Sum-rule bounds on the polarizability of nitrous oxide

Nitrous oxide, NNO, is linear, in the order N–N′–O along z. It has N–N′ = 1.13 Å and N′–O = 1.18 Å. Ĥ is the Coulomb Hamiltonian of 10 electrons (12 more are frozen) in 10 orbitals: 1π⁴ 7σ² 2π⁴ of Hartree–Fock (RHF) in aug-cc-pVDZ, and the 5 virtual combinations spanning their coupled response to an electric field along z. Its rounded integrals define a finite-basis problem, not the continuum one. Energies are in Eh, with totals counted from E(RHF) = −183.709 Eh. The Fock levels are 1π −0.765 (53% on N′), 7σ −0.699 (84% on N), 2π −0.492 (56% on O), v₁ 0.151, v₂ 0.381 and v₃ 0.634. Percentages are uncertified weights of orbitals on atoms and, below, of vectors in excitations i → a of the RHF determinant (only the largest are listed).

ψ is the lowest of 5068 ¹A₁ states (in C₂v). An excited state n, at ω above it, has strength s = |⟨n|Z|ψ⟩|², where Z sums the electrons' coordinates. Bound α_zz = 2Σs/ω in atomic units, from the sums m_k = Σsωᵏ, which are expectation values in ψ, and a sharp floor under ω. Bounds are rounded outwards. Widths are taken from the printed bounds; other table entries, intermediate steps and diagnostics use unrounded values.

Z takes ψ into 5067 excited ¹A₁ states, as 75% 2π → v₁ and 13% 7σ → v₂. The lowest (95% 2π → v₁) has ω ≥ Δ = 0.315. Both ψ and Δ come from an untimed diagonalization, and are then verified. The sums are m₀ = 7.78703, m₁ = 4.31776, m₂ = 2.86625 and m₃ = 2.71553. Putting every ω at Δ gives Unsöld's α_zz ≤ 2m₀/Δ = 15.574/0.315 ≈ 49.5. The mean is a₁ = m₁/m₀ = 0.55448, so by convexity α_zz ≥ 15.574/0.55448 ≈ 28.0. With the variance b₁² = m₂/m₀ − a₁² ≈ 0.06063, the worst case is a 2×2 matrix with elements a₁, b₁ and a* that has one level at Δ. That needs a* = 0.315 + 0.06063/(0.55448 − 0.315) ≈ 0.5682, so α_zz ≤ 15.574/(0.55448 − 0.06063/0.5682) ≈ 34.8. From m₃ the true element is a₂ ≈ 1.831, and 15.574/(0.55448 − 0.06063/1.831) ≈ 29.8 is a lower bound again. In general the sums through m_2k fix k Lanczos steps, and α_zz = 2m₀/(a₁ − b₁²/(a₂ − b₂²/…)). As the derivatives of 1/ω alternate in sign, this is too low when cut off after a_k (Gauss), and too high when closed by the a* that puts a pole at Δ (Radau):
k | a_k | b_k | a* | α_zz ≥ | ≤ | width/middle
1 | 0.5545 | 0.2462 | 0.5682 | 28.0 | 34.8 | 22%
2 | 1.831 | 0.6491 | 0.6486 | 29.8 | 31.0 | 3.9%
3 | 1.894 | 1.049 | 1.198 | 30.13 | 30.47 | 1.1%
4 | 2.676 | 1.123 | 1.168 | 30.22 | 30.33 | 0.36%
5 | 3.495 | 1.391 | 1.146 | 30.243 | 30.271 | 0.093%
6 | 3.820 | 1.638 | 1.319 | 30.2474 | 30.2550 | 0.025%

The 6 steps take 120 ms. At k = 2, Gauss puts the rounded strengths 7.526 at 0.509 and 0.261 at 1.877, and Radau 1.409 at 0.315, 6.225 at 0.569 and 0.153 at 2.150. The uncertified spectrum's main lines are 6.36 at 0.477 (83% 2π → v₁), 0.587 at 0.687 (57% 1π → v₁) and 0.501 at 0.764 (85% 7σ → v₂). Radau's pole at Δ gives 29% of its bound, but that level is dark. The upper side has 65% of the unrounded slack. The oscillator strengths sum to 2m₁ = 8.64, against 10 active electrons.

For comparison, coupled Hartree–Fock with all electrons and all of aug-cc-pVDZ gives α_zz = 30.7 (uncertified). At a frequency ν < 0.315, 2/ω becomes 1/(ω − ν) + 1/(ω + ν). At k = 6, the ν² coefficient of α_zz lies in [123.68, 124.39], and α_zz(ν) in:
ν | k = 1 | k = 2 | k = 6
0.095 | [28.9, 37.5] | [30.9, 32.5] | [31.408, 31.424]
0.19 | [31.8, 49.9] | [34.6, 38.9] | [35.525, 35.606]
0.28 | [37.7, 131.8] | [42.7, 71.7] | [44.8, 46.0]